An electron in an island with two mirror planes and 9 facets

In nm, the crystal is cut out by z ≥ 0, y ≤ 6, x + y ≤ 8 and x + z ≤ 10, with their images under sign changes of x and y. Bound the lowest eigenvalue λ of the continuum −∇² with hard walls, and the confinement energy 38.1λ/m meV for an effective mass of m = 0.13 electron masses.

Bounds are rounded outwards (lower ones down, upper ones up). Gaps, percentages and energies in meV come from the printed bounds.

facet | copies | corners | area | distance from (0, 0, 4) | copies×area/distance
z = 0 | 1 | (−2, −6, 0), (2, −6, 0), (8, 0, 0), (2, 6, 0), (−2, 6, 0), (−8, 0, 0) | 120 | 4 | 30
y = 6 | 2 | (−2, 6, 0), (−2, 6, 8), (0, 6, 10), (2, 6, 8), (2, 6, 0) | 36 | 6 | 12
x + y = 8 | 4 | (8, 0, 2), (8, 0, 0), (2, 6, 0), (2, 6, 8) | 30√2 | 4√2 | 30
x + z = 10 | 2 | (8, 0, 2), (2, 6, 8), (0, 6, 10), (0, −6, 10), (2, −6, 8) | 60√2 | 3√2 | 40

The volume is 160 + 144 + 320 + 240 = 864, and a ball of that volume has a lower level (Faber–Krahn), so λ ≥ 0.2827. A trial state that is constant on scaled copies of the surface gives λ ≤ π²Σ(area/distance)/(3×volume) ≈ π²×112.00/(3×864.00), at most 0.4265.

The section at height z has the area S = 120 for 0 ≤ z ≤ 2, 112 + 8z − 2z² for 2 ≤ z ≤ 8 and 240 − 24z for 8 ≤ z ≤ 10. By Faber–Krahn in the plane it costs at least V = (2.4048255…)²π/S, so the lowest level of −f″ + Vf is a lower bound. With each slab's least V, integrate −f″ + Vf = 0.287f downwards from f(10) = 0:

down to z | largest S | V ≥ | −f′/f
9.5 | 12.00 | 1.51 | 2.20
9 | 24.00 | 0.757 | 1.18
8.5 | 36.00 | 0.504 | 0.814
8 | 48.00 | 0.378 | 0.612
7.5 | 59.50 | 0.305 | 0.476
7 | 70.00 | 0.259 | 0.373
6.5 | 79.50 | 0.228 | 0.289
6 | 88.00 | 0.206 | 0.217
5.5 | 95.50 | 0.190 | 0.151
5 | 102.0 | 0.178 | 0.089
4.5 | 107.5 | 0.169 | 0.029
4 | 112.0 | 0.162 | −0.034
3.5 | 115.5 | 0.157 | −0.102
3 | 118.0 | 0.153 | −0.179
2.5 | 119.5 | 0.152 | −0.271
2 | 120.0 | 0.151 | −0.394
1.5 | 120.0 | 0.151 | −0.578
1 | 120.0 | 0.151 | −0.914
0.5 | 120.0 | 0.151 | −1.83
0 | 120.0 | 0.151 | −25

With no node, λ ≥ 0.287. Among states even under x → −x and y → −y, Liu's Crouzeix–Raviart bound (10604 faces) puts the first two levels above 0.308 and 0.626. Given the second, Lehmann–Goerisch turns each Ritz upper bound into a lower one, here with polynomials on 65 tetrahedra:

degree | functions | lower | upper | gap/upper | time
2 | 77 | 0.326 | 0.345 | 5.5% | 20 ms
3 | 269 | 0.33547 | 0.33593 | 0.14% | 30 ms
4 | 650 | 0.335690 | 0.335745 | 0.016% | 70 ms
6 | 2239 | 0.3357186 | 0.3357239 | 0.0016% | 0.4 s

With 0.3357186 ≤ λ ≤ 0.3357239, the energy is 98.3913 to 98.3930 meV, of which Faber–Krahn proves 84% and the slices 85%. The lowest level that is odd under x → −x lies in [0.64472, 0.64512], by the same method, so it is 90.55 to 90.68 meV higher. The lowest level that is odd under y → −y lies in [0.57446, 0.57481], by the same method, so it is 69.96 to 70.08 meV higher.